Freezing one spin at a time: a lower bound for a 12-site piece of the square lattice in the attractive Hubbard model

The sites, with one orbital each, lie on a square grid:

 1   2
 3   4   5   6
 7   8   9  10
        11  12

The 16 nearest-neighbour bonds are 1–2, 3–4–5–6, 7–8–9–10, 11–12, 1–3, 2–4, 3–7, 4–8, 5–9, 6–10, 9–11 and 10–12. The Hamiltonian is H = −t Σ hᵢⱼ + Σ εᵢnᵢ + U Σ nᵢ↑nᵢ↓, where hᵢⱼ = Σσ (c†ᵢσ cⱼσ + h.c.) hops along a bond. Here t = 1 and U = −4, so energies are in units of t. The site energy εᵢ is 2 on sites 5 and 8, and 0 elsewhere.

We bound E₀, the lowest energy of this finite lattice model with 12 electrons, from below using only 12×12 matrices.

Bounds are rounded outwards (lower ones down, upper ones up), unless marked “about”. Gaps and percentages come from the printed numbers.

The one-electron levels are −2.553, −2.154, −0.830, −0.779, −0.553, 0, 0.439, 0.642, 1.523, 2, 2.545 and 3.720, so 12 free electrons close a shell below a gap of 0.439. Minimizing the one-body part and the interaction separately gives about −37.74. From above, the best determinant found gives −30.086 and a Lanczos vector of spin 0 over 853,776 determinants gives E₀ ≤ −30.739, a correlation energy of 0.653.

Every multiplet has a state with six electrons of each spin. Write H = H↑ + H↓, where H↑ has the up spins' one-body terms and half of the interaction. The down electrons don't move in H↑ (a Falicov–Kimball model), so its minimum is found by freezing them on six sites, lowering those by 2, and filling the lowest six levels. H↓ has the same minimum. There are 924 patterns, in 472 symmetry classes, and all were bounded in interval arithmetic in 0.02 s. These are the lowest eight and the highest two. A bond is cut if just one of its ends holds a frozen electron.

frozen on | equivalent patterns | bonds cut | moving electrons there | energy ≥
{1, 4, 6, 7, 9, 12} | 1 | 16 | 5.14 | −16.1168
{1, 3, 4, 6, 9, 12} | 2 | 13 | 5.02 | −15.7832
{1, 4, 6, 7, 9, 11} | 2 | 14 | 5.10 | −15.7614
{1, 4, 7, 9, 10, 11} | 2 | 13 | 5.07 | −15.7238
{1, 4, 6, 7, 10, 11} | 2 | 13 | 5.18 | −15.6526
{1, 2, 4, 6, 9, 12} | 2 | 12 | 4.93 | −15.6344
{1, 2, 6, 7, 9, 12} | 2 | 12 | 5.03 | −15.6241
{1, 2, 3, 6, 9, 12} | 2 | 11 | 4.99 | −15.5979
{1, 3, 5, 8, 9, 10} | 2 | 10 | 3.77 | −13.2180
{1, 2, 3, 4, 5, 8} | 2 | 5 | 3.84 | −13.2044

With {1, 4, 6, 7, 9, 12} frozen, the filled levels are −3.812, −3.379, −2.378, −2.375, −2.173 and −2, and the next is 0.166. No pattern cuts more than its 16 bonds. Before rounding, the filled levels add up to the table's first energy, so E₀ ≥ 2×(−16.1168) = −32.2336. That closes 79% of the distance from −37.74 to the upper bound and leaves 229% of the correlation energy.

Nothing yet makes the frozen and the moving electrons share one density, as the two spins do at Sᶻ = 0 in any multiplet. Adding Σ wᵢ(nᵢ↑ − nᵢ↓) to H↑ and subtracting it from H↓ leaves H unchanged, and keeps the halves mirror images. A moving electron now pays wᵢ and a frozen one −wᵢ. The table gives mean densities per spin and site for the pattern above, each rounded on its own, and tuned values of w, with w₁ = 0.

equivalent sites | frozen | moving | trial state | w
1, 12 | 1 | 0.85 | 0.78 | 0
2, 11 | 0 | 0.15 | 0.28 | 0.46
3, 10 | 0 | 0.19 | 0.29 | 0.44
4, 9 | 1 | 0.84 | 0.82 | −0.17
5, 8 | 0 | 0.09 | 0.07 | 0.9
6, 7 | 1 | 0.87 | 0.76 | −0.17

lowest patterns now | bonds cut | filled levels' sum ≥ | Σw over the pattern | energy ≥
{1, 4, 6, 7, 9, 12} | 16 | −16.2949 | −0.68 | −15.6149
{2, 3, 4, 9, 10, 11} | 10 | −14.1533 | 1.46 | −15.6133
{1, 2, 3, 10, 11, 12} | 6 | −13.8095 | 1.8 | −15.6095
{1, 4, 7, 9, 10, 11} | 13 | −15.2194 | 0.39 | −15.6094
{1, 2, 3, 6, 9, 12} | 11 | −15.0488 | 0.56 | −15.6088
{1, 2, 3, 9, 10, 11} | 8 | −13.9783 | 1.63 | −15.6083

So E₀ ≥ 2×(−15.6149) = −31.2298, and the gap shrinks by 67%, to 75% of the correlation energy. For other U and electron numbers N the same steps give:

U | N | a lowest pattern at w = 0 | bonds cut | E₀ ≥ | with tuned w | E₀ ≤ (determinant)
0.5 | 12 | {2, 3, 5, 8, 10, 11} | 16 | −12.727 | −12.134 | −12.057
2 | 12 | {2, 3, 5, 8, 10, 11} | 16 | −10.358 | −8.468 | −7.260
4 | 12 | {2, 3, 5, 8, 10, 11} | 16 | −8.234 | −5.486 | −3.134
8 | 12 | {2, 3, 5, 8, 10, 11} | 16 | −5.727 | −2.365 | 0.113
16 | 12 | {2, 3, 5, 8, 10, 11} | 16 | −3.451 | 0.286 | 2.014
−4 | 6 | {1, 4, 10} | 9 | −17.880 | −17.661 | −16.155
−4 | 8 | {1, 4, 10, 11} | 11 | −22.745 | −22.545 | −20.827
−4 | 10 | {1, 4, 7, 10, 11} | 13 | −27.563 | −27.337 | −25.459
−4 | 14 | {1, 2, 4, 6, 7, 9, 12} | 14 | −35.394 | −34.600 | −33.402
−4 | 16 | {1, 2, 4, 6, 7, 9, 11, 12} | 12 | −38.553 | −37.685 | −36.718
−4 | 18 | {1, 2, 3, 4, 6, 7, 9, 11, 12} | 9 | −40.670 | −39.970 | −39.351